Delsarte–Yudin bounds for 29 axes on ℝP³ with the dome-shaped repulsion max(0, 1 − (r/0.8)²)²

N = 29 undirected axes in ℝ⁴ act as classical particles. Two at an angle θ have the distance r = sin θ. (As unit quaternions they are orientations of a rigid body, and θ is half the rotation angle.) The energy E sums max(0, 1 − (r/0.8)²)² over all 406 pairs, and E₀ is its minimum. Particles may coincide.

Bounds are rounded outwards (lower ones down, upper ones up). Gaps and the slack on the trial come from the printed bounds.

Write max(0, 1 − (r/0.8)²)² as f(t), with t = cos²θ. The zonal polynomials of ℝP³ are P₁ = (4t − 1)/3, P₂ = (16t² − 12t + 1)/5, P₃ = (64t³ − 80t² + 24t − 1)/7, P₄ = (256t⁴ − 448t³ + 240t² − 40t + 1)/9, P₅ = (1024t⁵ − 2304t⁴ + 1792t³ − 560t² + 60t − 1)/11, … By the addition theorem, each structure factor S_k = 1 + (2/29) Σ_pairs P_k(t) is a sum of squares. For h = Σ c_k P_k,
E = 420.5 c₀ − 14.5 h(1) + Σ_pairs (f − h) + 14.5 Σ_(k≥1) c_k S_k,
so E₀ ≥ 420.5 c₀ − 14.5 h(1) if h ≤ f and c₁, c₂, … ≥ 0. Numerically f = 0.0566 + 0.357 P₁ + 0.450 P₂ + 0.189 P₃ − 0.0431 P₄ − 0.0330 P₅ + 0.0286 P₆ + … The negative P₄ term rules out h = f.

Linear programs find h, and interval arithmetic proves h ≤ f. The dual optimum (uncertified) gives a particle w partners at each contact point t, and its first negative S_k shows the least degree worth trying next. Up to degree 1 nothing beats h = 0 noticeably.
degree | t (w) with w ≥ 0.01 | f(t) | lower bound | next S_k ≤ −0.002 (k ≤ 20) | seconds
2 | 0 (13.1), 0.42 (14.9) | 0, 0.009 | 1.89 | S₃ = −1.5 | 0.03
3 | 0.033 (14.9), 0.427 (12.9), 1 (0.27) | 0, 0.011, 1 | 5.87 | S₆ = −0.86 | 0.03
6 | 0 (6.8), 0.055 (7.5), 0.413 (13.4), 1 (0.32) | 0, 0, 0.007, 1 | 6.00 | – | 0.04

The best of 300 descents has, numerically, 6 kinds of site (6 + 6 + 6 + 6 + 3 + 2), with t from 0 to 0.691. Its S_k start 0.0046, 0.0055, 0.015, 1.5, 2.0, 0.18. Its verified energy gives 6.00 ≤ E₀ ≤ 7.35. Relative to the upper bound, the gap is 74% at degree 2, 20% at 3 and 18% at 6.

A short certificate is exactly
h = 0.0483 + 0.326 P₁ + 0.434 P₂ + 0.191 P₃,
with h ≤ f proved on 9 subintervals. It has h(1) = 0.9993 against f(1) = 1, so E₀ ≥ 5.82. Its slack on the trial is 1.53. From unrounded values, the S_k supply 6.4% of that, including S₂ (2.3%) and S₃ (2.7%). The table shares out the rest, assigning the trial's pairs to the nearest local minimum of f − h.
t | P₁, P₂, P₃ | f | h | pairs | share of slack
0.034 | −0.288, 0.122, −0.039 | 0 | −0.0001 | 255 | 33.5%
0.426 | 0.235, −0.242, −0.049 | 0.0106 | 0.0105 | 151 | 60.1%
1 | 1, 1, 1 | 1.0000 | 0.9993 | 0 | 0%

The same h gives E₀ ≥ 0.02415N² − 0.49965N for every N.
N | lower | upper
27 | 4.11 | 5.38
28 | 4.94 | 6.30
29 | 5.82 | 7.35
30 | 6.74 | 8.45
31 | 7.71 | 9.69